Band gap of a local-pseudopotential model of virtual-crystal Ga0.2In0.8As in the zincblende structure

The lattice is face-centred cubic (F4̄3m), with a = 5.96 Å. In conventional axes, a primitive cell has Ga0.2In0.8 at (0, 0, 0), and As at (1/4, 1/4, 1/4). Reciprocal vectors G = (h, j, l) have integer entries that are all even or all odd, and a position τ has phase G·τ = 2π(hτ₁ + jτ₂ + lτ₃).

In eV, an electron has H = 4.23 |k + G|² + V, where |G|² = h² + j² + l², with no spin–orbit coupling and no cutoff on G. V(G) is the mean of w exp(−iG·τ) over the two atoms' positions τ. The model's form factors w vanish except at these G and their images under symmetry:

G | G² | w of Ga0.2In0.8 | w of As
(1, 1, 1) | 3 | −1.96 | −4.08
(2, 0, 0) | 4 | −1.53 | −2.89
(2, 2, 0) | 8 | 0.49 | −0.43
(3, 1, 1) | 11 | 1.06 | 0.35

The lowest four bands Eₙ(k) are filled. Bound the gap Δ = min E₅(k) − max E₄(k) over the whole zone.

Bounds on V, |k| and the bands are rounded outwards (lower ones down, upper ones up), and scaled squared distances up. Unless stated otherwise, percentages and bounds on Δ come from the printed numbers.

Each species' structure factor gives the Fourier coefficients:

G | count | Σ exp(−iG·τ), Ga0.2In0.8 | Σ exp(−iG·τ), As | V(G)
(1, 1, 1) | 8 | 1 | i | −0.98 − 2.04i
(2, 0, 0) | 6 | 1 | −1 | 0.68
(2, 2, 0) | 12 | 1 | 1 | 0.03
(3, 1, 1) | 24 | 1 | −i | 0.53 − 0.175i

With their counts, the sizes add up to about 35.9, and subdividing the cell proves V ≥ −16.8. Symmetry and time reversal leave 1/48 of the zone, a polyhedron with corners Γ = (0, 0, 0), L = (1/2, 1/2, 1/2), X = (1, 0, 0), U = (1, 1/4, 1/4), K = (3/4, 3/4, 0) and W = (1, 1/2, 0). There |k| ≤ 1.119, so beyond a cutoff H ≥ d(G) = 4.23(|G| − 1.119)² − 16.8. Once every d exceeds 13, the Ritz matrix minus Σ V|G⟩⟨G|V/(d − 13) over omitted waves (Schur) is a lower matrix, whose levels below 13 eV are lower bounds. Where a coarse search puts the edges, the two matrices give:

waves | next G² | least d | E₄ at Γ | E₅ at Γ
27 | 11 | 4 | ≤ 7.95, no lower bound | ≤ 8.59, no lower bound
59 | 16 | 18 | [7.16, 7.49] | [7.77, 8.12]
137 | 27 | 54 | [7.422, 7.435] | [8.0708, 8.0787]
283 | 43 | 108 | [7.429690, 7.429788] | [8.075487, 8.075571]

With 283 waves, the main points of the zone have these levels.

k | levels for V = 0 | lower bands, roughly | E₄ | E₅
Γ | 0, 12.69 (×8) | −3.9, 7.4, 7.4 | [7.42, 7.43] | [8.07, 8.08]
L | 3.17 (×2), 11.63 (×6) | −2.9, 2.4, 6.7 | [6.69, 6.70] | [8.99, 9.00]
X | 4.23 (×2), 8.46 (×4) | −2.5, 2.3, 5.6 | [5.58, 5.59] | [9.43, 9.44]
W | 5.29 (×4), 13.75 (×4) | −2.5, 2.5, 4.9 | [5.13, 5.14] | [12.23, 12.25]
U | 4.76 (×3), 8.99 (×2) | −2.6, 2.5, 4.7 | [5.89, 5.90] | [9.97, 9.98]

In between, H(k) − 4.23|k|² is affine in k. So on a tetrahedron, the top Ritz value in the centre's four valence states is convex, and its corner values bound E₄ from above. For E₅, add to the lower matrix a large multiple of the projector on the centre's four lowest states. That has rank four, so the least eigenvalue μ is still at most E₅. For any point c, μ − 4.23|k − c|² is concave in k, so its least value at the corners bounds the whole cell. With rounded entries, twelve tetrahedra give E₅ ≥ 7.77:

corners (worst 6 cells) | μ there | c | 4.23 × squared distance to c | least difference
Γ, (1/2, 0, 0), (1/2, 1/8, 1/8), (1/2, 1/4, 0) | 7.77, 9.99, 10.31, 10.67 | Γ | 0, 1.06, 1.19, 1.33 | 7.77
Γ, (1/4, 1/4, 1/4), (1/2, 1/8, 1/8), (1/2, 1/4, 0) | 7.79, 8.97, 10.31, 10.73 | Γ | 0, 0.80, 1.19, 1.33 | 7.79
Γ, (1/4, 1/4, 1/4), (3/8, 3/8, 0), (1/2, 1/4, 0) | 7.79, 9.03, 10.49, 10.84 | Γ | 0, 0.80, 1.19, 1.33 | 7.79
(1/2, 1/4, 0), L, K, W | 10.70, 8.20, 9.60, 11.75 | (0.51, 0.51, 0.47) | 1.23, 0.01, 1.43, 1.96 | 8.17
(1/2, 1/4, 0), L, U, W | 10.77, 8.19, 9.53, 11.75 | (0.54, 0.48, 0.48) | 1.21, 0.02, 1.35, 1.88 | 8.17
(1/2, 1/8, 1/8), L, U, (1/2, 1/4, 0) | 10.31, 8.29, 9.62, 10.66 | (0.54, 0.48, 0.48) | 1.08, 0.02, 1.35, 1.21 | 8.27

Conversely, E₄ ≥ 7.42969 at Γ and E₅ ≤ 8.075571 there too, so Δ ≤ 0.645881. The slack is the distance to that, as a share of its size. Now bisect the worst cell repeatedly, each half keeping its parent's bound if that is better. Here the corner values and distances aren't rounded.

tetrahedra | max E₄ ≤ | min E₅ ≥ | Δ ≥ | slack | time
3 + 3 | 10.80 | 7.16 | −3.64 | 664% | 0.4 s
12 + 12 | 8.63 | 7.77 | −0.86 | 233% | 2.2 s
50 + 50 | 7.60 | 8.03 | 0.43 | 33% | 12 s
200 + 200 | 7.4366 | 8.0754 | 0.6388 | 1.1% | 56 s
600 + 200 | 7.43000 | 8.07548 | 0.64548 | 0.062% | 67 s

So 0.64548 ≤ Δ ≤ 0.645881 eV in this model. Before rounding, the cutoff's uncertainty in the two levels behind the upper bound makes up 46% of this interval. Discarding the cells whose bounds rule them out puts the maximum within 0.17 of Γ and the minimum within 0.0022 of Γ, up to symmetry. The direct gap at Γ is at most 8.075571 − 7.42969 = 0.645881, and so within 0.000401 of Δ.

Measured from E₄ at Γ, band 5 at three of these points depends on the form factors as follows.

w set to 0 at | Γ | L | X
no shell | [0.64, 0.66] | [1.56, 1.58] | [2.00, 2.02]
G² = 3 | [0.00, 0.01] | [−0.85, −0.84] | [−3.59, −3.58]
G² = 4 | [0.48, 0.49] | [0.72, 0.73] | [0.93, 0.94]
G² = 8 | [0.55, 0.56] | [1.52, 1.53] | [1.99, 2.00]
G² = 11 | [0.00, 0.01] | [0.17, 0.18] | [1.13, 1.14]